Is there a gap in a qubit chain with the move 001 ↔ 010?

Each site of an infinite chain has the states |0⟩, |1⟩, and H = Σhᵢ, where hᵢ acts on 3 consecutive sites as P₁ + P₂, with orthogonal projectors on
P₁: 3|001⟩ − |010⟩
P₂: the span of |000⟩, |100⟩, |110⟩
Bound Δ, the infimum of the positive spectrum over all finite defects and domain walls between zero-energy states.

All bounds are rounded outwards (lower ones down, upper ones up). The percentage width comes from the printed bounds, as does the percentage after “at least”, which is rounded down.

The moves conserve the count N(1). Up to period 3, the repeating pattern on which no term acts is 1.

Upper bounds. H maps a finite defect in such patterns only to other shapes and positions of it, and any positive level among these is at least Δ. A search of hundreds of defects for low levels gave these examples:
- …111 01100 111… and …111 011010 111… form a closed class, which stays in place. On it 10H = [[39,−3], [−3,21]]. Here the lowest level is (30 − 3√10)/10 ≤ 2.052.
- …111 00 111… and …111 010 111… form a closed class, which stays in place. On it 10H = [[29,−3], [−3,11]]. Here the lowest level is (20 − 3√10)/10 ≤ 1.052.
- …111 0 111… cannot move. On it H = 1.

On 4 sites, h₁+h₂ splits the strings on which it acts into connected classes:
0000 (and 2 more with this spectrum): 2
0001 0010 0100: [[19,−3,0], [−3,10,−3], [0,−3,11]]/10, eigenvalues 7/10, 13/10, 2
0011 0101: [[9,−3], [−3,1]]/10, eigenvalues 0, 1
0110 (and 2 more with this spectrum): 1
1001 1010: [[19,−3], [−3,1]]/10, characteristic polynomial 10x² − 20x + 1, eigenvalues (10 − 3√10)/10, (10 + 3√10)/10

On 5 sites, h₁+h₂+h₃ has these classes:
00000 (and 2 more with this spectrum): 3
00001 00010 00100 01000: [[29,−3,0,0], [−3,20,−3,0], [0,−3,20,−3], [0,0,−3,21]]/10, characteristic polynomial (x − 2)(x − 3)(50x² − 200x + 191), eigenvalues (20 − 3√2)/10, 2, (20 + 3√2)/10, 3
00011 00101 00110 01001 01010: [[19,−3,0,0,0], [−3,10,0,−3,0], [0,0,19,0,−3], [0,−3,0,20,−3], [0,0,−3,−3,2]]/10, eigenvalues 0.0998, 0.844, 1.92, 1.97, …
00111 01011: [[9,−3], [−3,1]]/10, eigenvalues 0, 1
01100 (and 1 more with this spectrum): 2
01101 (and 5 more with this spectrum): 1
10001 10010 10100: [[29,−3,0], [−3,20,−3], [0,−3,11]]/10, characteristic polynomial (x − 2)(100x² − 400x + 301), eigenvalues (20 − 3√11)/10, 2, (20 + 3√11)/10
10011 10101: [[19,−3], [−3,1]]/10, characteristic polynomial 10x² − 20x + 1, eigenvalues (10 − 3√10)/10, (10 + 3√10)/10
11001 11010: [[29,−3], [−3,11]]/10, characteristic polynomial 10x² − 40x + 31, eigenvalues (20 − 3√10)/10, (20 + 3√10)/10

A short certificate, checked exactly, is M = 0.1{h₁,h₂} + 0.23{h₂,h₃} + 0.67{h₃,h₄} + 0.25{h₁,h₃} + 0.75{h₂,h₄} + {h₁,h₄} + ΣᵢΣ_P aᵢ(P) Pᵢ ≥ 0, where h = ΣP:
projector | a₁, a₂, a₃, a₄ | 1 − Σa
P₁ | 0.35, 0.6, −0.12, 0.04 | 0.13
P₂ | 0.02, 0.01, 0.8, 0.04 | 0.13
The anticommutators have total weight 1 at each distance up to 3, as in H², and farther terms commute and have products ≥ 0. So the translates of M add up to at most H² − 0.13H, and Δ ≥ 0.13.

Lower bounds. Let εₘ be the least nonzero level of m consecutive terms with open ends. Terms more than 2 apart commute, so their products are ≥ 0, and ‖h‖ ≤ 1. Squaring the block and adding its translates, as Knabe did, then gives Δ ≥ (mεₘ − 2²)/(m − 2), which no length below makes positive. More flexibly, a semidefinite program makes Σᵢⱼhᵢhⱼ/(m − |i − j|) − γΣhᵢ/m + Y⊗1 − 1⊗Y ≥ 0 on the block, where Y acts on the excited states of m − 1 terms, within each class of strings that they connect. Over all translates Y cancels and only distant products are missing, so H² ≥ γH and Δ ≥ γ.
m | largest matrix | εₘ ≥ | in the class of | unknowns in Y | γ | seconds
3 | 5 | 0.0513 | 10011 | 16 | fails (≈ −0.25) | 0.04
4 | 9 | 0.0513 | 100111 | 49 | 0.211 | 0.2
5 | 14 | 0.0513 | 1001111 | 140 | 0.311 | 0.3
6 | 28 | 0.0513 | 10011111 | 420 | 0.347 | 0.7
7 | 48 | 0.0513 | 100111111 | 1282 | 0.448 | 2
8 | 90 | 0.0513 | 1001111111 | 4154 | 0.482 | 17
9 | 165 | 0.0513 | 10011111111 | – | not run | 0.3

What mattered at m = 7. Each version of that inequality is limited by a worst block state (uncertified), whose products at distance 0, 1, … add up to about the best γ, in units of its energy. With Y = 0 it has 24, 26, 50, ≈0, ≈0, ≈0, ≈0% of its energy on successive terms, whereas Y forces equal shares.
version | % of its energy in the leading parts of h | products by distance | γ
Y = 0 | P₂: 52, P₁: 48 | 1.000, −0.545, −0.605, ≈0, ≈0, ≈0, ≈0 | none
no products beyond distance 2 | P₂: 51, P₁: 49 | 1.000, −0.626, −0.591 | none
full | P₁: 65, P₂: 35 | 1.000, −0.611, −0.529, 0.360, 0.104, 0.044, 0.081 | 0.448

So 0.482 ≤ Δ ≤ 1, a width of 52% of the upper bound. The level ε₉ ≤ 0.0514, with 50, 50, ≈0, ≈0, ≈0, ≈0, ≈0, ≈0, ≈0% of its energy on successive terms, lies at least 89% below Δ: the ends put it inside the bulk gap.